Lehmann's and Ritz's bounds from two functions for a well between two plateaus

(a) A particle on the line has H = −d²/dx² + V with V = −tanh³x + 12 tanh²x + 2 tanh x (ħ²/2m = 1). E₀ < E₁ < … are its levels. Enclose E₀ and E₁ with 2 × 2 matrices.
(b) As in (a), with V = −2 tanh³x + 12 tanh²x + 2 tanh x.
(c) As in (a), with V = −4 tanh³x + 12 tanh²x + 2 tanh x.

Bounds, including those on roots, are rounded outwards (lower ones down, upper ones up). Percentage gaps come from the rounded numbers as printed.

(a) Put t = tanh x ∈ (−1, 1), so that t′ = 1 − t² and V = −t³ + 12t² + 2t, which tends to 11 on the left and 13 on the right.

Let E₂ mean the edge of the continuum if there is no third level. The Rosen–Morse potential V₀ = 825t²/64 + 25t/32 has levels eₙ = 825/64 − (25/8 − n)² − (625/4096)/(25/8 − n)² while 25/8 − n > 5/8, and a continuum from 775/64. Since
  V − V₀ + 9/8 = −t³ − 57t²/64 + 39t/32 + 9/8 = (t + 1)²(71/64 − t) + 1/64 ≥ 0
min–max gives E₂ ≥ 59639/5184 − 9/8 = 53807/5184 > 31/3.

Put K = H − 31/3, and take χ₁ = φ = e^(−x/2) sech²x and χ₂ = tφ. Then Kχ₁ = (−t³ + 6t² − 103/12)φ and Kχ₂ = (−t⁴ − t² − 31t/12 + 1)φ. Averaging over the normalized φ², (n + 4)⟨tⁿ⁺¹⟩ = n⟨tⁿ⁻¹⟩ − ⟨tⁿ⟩, so ⟨t⟩ = −1/4, ⟨t²⟩ = 1/4, ⟨t³⟩ = −1/8, ⟨t⁴⟩ = 1/8, ⟨t⁵⟩ = −5/64, ⟨t⁶⟩ = 5/64, ⟨t⁷⟩ = −7/128 and ⟨t⁸⟩ = 7/128. Then
  A₁₁ = (χ₁, Kχ₁) = ⟨−t³ + 6t² − 103/12⟩ = 1/8 + 3/2 − 103/12 = −167/24
  A₁₂ = (χ₁, Kχ₂) = ⟨−t⁴ − t² − 31t/12 + 1⟩ = −1/8 − 1/4 + 31/48 + 1 = 61/48
  A₂₂ = (χ₂, Kχ₂) = ⟨−t⁵ − t³ − 31t²/12 + t⟩ = 5/64 + 1/8 − 31/48 − 1/4 = −133/192
  B₁₁ = (Kχ₁, Kχ₁) = ⟨t⁶ − 12t⁵ + 36t⁴ + 103t³/6 − 103t² + 10609/144⟩ = 5/64 + 15/16 + 9/2 − 103/48 − 103/4 + 10609/144 = 29545/576
  B₁₂ = (Kχ₁, Kχ₂) = ⟨t⁷ − 6t⁶ + t⁵ + 31t⁴/6 − 33t³/2 + 175t²/12 + 3193t/144 − 103/12⟩ = −7/128 − 15/32 − 5/64 + 31/48 + 33/16 + 175/48 − 3193/576 − 103/12 = −9647/1152
  B₂₂ = (Kχ₂, Kχ₂) = ⟨t⁸ + 2t⁶ + 31t⁵/6 − t⁴ + 31t³/6 + 673t²/144 − 31t/6 + 1⟩ = 7/128 + 5/32 − 155/384 − 1/8 − 31/48 + 673/576 + 31/24 + 1 = 719/288
and the overlaps are S = [[1, −1/4], [−1/4, 1/4]]. A is negative definite, with determinant 1641/512.

Write E = 31/3 − s. Ritz's det(A + sS) = 0 is 96s² − 920s + 1641 = 0, with roots of at least 7.213 and 2.369. Lehmann's det(B + sA) = 0 is 1417824s² − 13987140s + 25626077 = 0, with roots of at most 7.434 and 2.432. The latter is Ritz's method for 1/K on the vectors Kχ, and gives lower bounds on E₀ and E₁, since K has no third negative level.

So 2.899 ≤ E₀ ≤ 3.121 and 7.901 ≤ E₁ ≤ 7.965, gaps of 4.4% and 1.3% of the numerical spacing. The uncertified numerical values are 2.9250 and 7.9140.

(b) Put t = tanh x ∈ (−1, 1), so that t′ = 1 − t² and V = −2t³ + 12t² + 2t, which tends to 12 on the left and 12 on the right.

The Rosen–Morse potential V₀ = 336t²/25 has levels eₙ = 336/25 − (16/5 − n)² while 16/5 − n > 0, and a continuum from 336/25. Since
  V − V₀ + 791/512 = −2t³ − 36t²/25 + 2t + 791/512 = (t + 7/8)²(113/56 − 2t) + 59t²/1400 ≥ 0
min–max gives E₂ ≥ 12 − 791/512 = 5353/512 > 31/3.

Put K = H − 31/3, and take χ₁ = φ = sech²x and χ₂ = tφ. Then Kχ₁ = (−2t³ + 6t² + 2t − 25/3)φ and Kχ₂ = (−2t⁴ + 2t² − 7t/3)φ. Averaging over the normalized φ², (n + 4)⟨tⁿ⁺¹⟩ = n⟨tⁿ⁻¹⟩, so ⟨t⟩ = 0, ⟨t²⟩ = 1/5, ⟨t³⟩ = 0, ⟨t⁴⟩ = 3/35, ⟨t⁵⟩ = 0, ⟨t⁶⟩ = 1/21, ⟨t⁷⟩ = 0 and ⟨t⁸⟩ = 1/33. Then
  A₁₁ = (χ₁, Kχ₁) = ⟨−2t³ + 6t² + 2t − 25/3⟩ = 6/5 − 25/3 = −107/15
  A₁₂ = (χ₁, Kχ₂) = ⟨−2t⁴ + 2t² − 7t/3⟩ = −6/35 + 2/5 = 8/35
  A₂₂ = (χ₂, Kχ₂) = ⟨−2t⁵ + 2t³ − 7t²/3⟩ = −7/15
  B₁₁ = (Kχ₁, Kχ₁) = ⟨4t⁶ − 24t⁵ + 28t⁴ + 172t³/3 − 96t² − 100t/3 + 625/9⟩ = 4/21 + 12/5 − 96/5 + 625/9 = 16643/315
  B₁₂ = (Kχ₁, Kχ₂) = ⟨4t⁷ − 12t⁶ − 8t⁵ + 100t⁴/3 − 10t³ − 64t²/3 + 175t/9⟩ = −4/7 + 20/7 − 64/15 = −208/105
  B₂₂ = (Kχ₂, Kχ₂) = ⟨4t⁸ − 8t⁶ + 28t⁵/3 + 4t⁴ − 28t³/3 + 49t²/9⟩ = 4/33 − 8/21 + 12/35 + 49/45 = 4061/3465
and the overlaps are S = [[1, 0], [0, 1/5]]. A is negative definite, with determinant 1445/441.

Write E = 31/3 − s. Ritz's det(A + sS) = 0 is 2205s² − 20874s + 36125 = 0, with roots of at least 7.187 and 2.279. Lehmann's det(B + sA) = 0 is 3576375s² − 35048382s + 63304087 = 0, with roots of at most 7.412 and 2.389.

So 2.921 ≤ E₀ ≤ 3.147 and 7.944 ≤ E₁ ≤ 8.055, gaps of 4.5% and 2.2% of the numerical spacing. The uncertified numerical values are 2.9527 and 7.9997.

(c) Put t = tanh x ∈ (−1, 1), so that t′ = 1 − t² and V = −4t³ + 12t² + 2t, which tends to 14 on the left and 10 on the right.

The Rosen–Morse potential V₀ = 12t² − t has levels eₙ = 12 − (3 − n)² − (1/4)/(3 − n)² while 3 − n > √2/2, and a continuum from 11. Since
  V − V₀ + 1 = −4t³ + 3t + 1 = 4(1 − t)(t + 1/2)² ≥ 0
min–max gives E₂ ≥ 43/4 − 1 = 39/4.

Put K = H − 39/4, and take χ₁ = φ = e^(x/2) sech²x and χ₂ = tφ. Then Kχ₁ = (−4t³ + 6t² + 4t − 8)φ and Kχ₂ = (−4t⁴ + 5t² − 2t − 1)φ. Averaging over the normalized φ², (n + 4)⟨tⁿ⁺¹⟩ = n⟨tⁿ⁻¹⟩ + ⟨tⁿ⟩, so ⟨t⟩ = 1/4, ⟨t²⟩ = 1/4, ⟨t³⟩ = 1/8, ⟨t⁴⟩ = 1/8, ⟨t⁵⟩ = 5/64, ⟨t⁶⟩ = 5/64, ⟨t⁷⟩ = 7/128 and ⟨t⁸⟩ = 7/128. Then
  A₁₁ = (χ₁, Kχ₁) = ⟨−4t³ + 6t² + 4t − 8⟩ = −1/2 + 3/2 + 1 − 8 = −6
  A₁₂ = (χ₁, Kχ₂) = ⟨−4t⁴ + 5t² − 2t − 1⟩ = −1/2 + 5/4 − 1/2 − 1 = −3/4
  A₂₂ = (χ₂, Kχ₂) = ⟨−4t⁵ + 5t³ − 2t² − t⟩ = −5/16 + 5/8 − 1/2 − 1/4 = −7/16
  B₁₁ = (Kχ₁, Kχ₁) = ⟨16t⁶ − 48t⁵ + 4t⁴ + 112t³ − 80t² − 64t + 64⟩ = 5/4 − 15/4 + 1/2 + 14 − 20 − 16 + 64 = 40
  B₁₂ = (Kχ₁, Kχ₂) = ⟨16t⁷ − 24t⁶ − 36t⁵ + 70t⁴ + 12t³ − 54t² + 12t + 8⟩ = 7/8 − 15/8 − 45/16 + 35/4 + 3/2 − 27/2 + 3 + 8 = 63/16
  B₂₂ = (Kχ₂, Kχ₂) = ⟨16t⁸ − 40t⁶ + 16t⁵ + 33t⁴ − 20t³ − 6t² + 4t + 1⟩ = 7/8 − 25/8 + 5/4 + 33/8 − 5/2 − 3/2 + 1 + 1 = 9/8
and the overlaps are S = [[1, 1/4], [1/4, 1/4]]. A is negative definite, with determinant 33/16.

Write E = 39/4 − s. Ritz's det(A + sS) = 0 is 3s² − 25s + 33 = 0, with roots of at least 6.688 and 1.644. Lehmann's det(B + sA) = 0 is 528s² − 4696s + 7551 = 0, with roots of at most 6.787 and 2.108.

So 2.963 ≤ E₀ ≤ 3.062 and 7.642 ≤ E₁ ≤ 8.106, gaps of 2.0% and 9.4% of the numerical spacing. The uncertified numerical values are 2.9842 and 7.9351.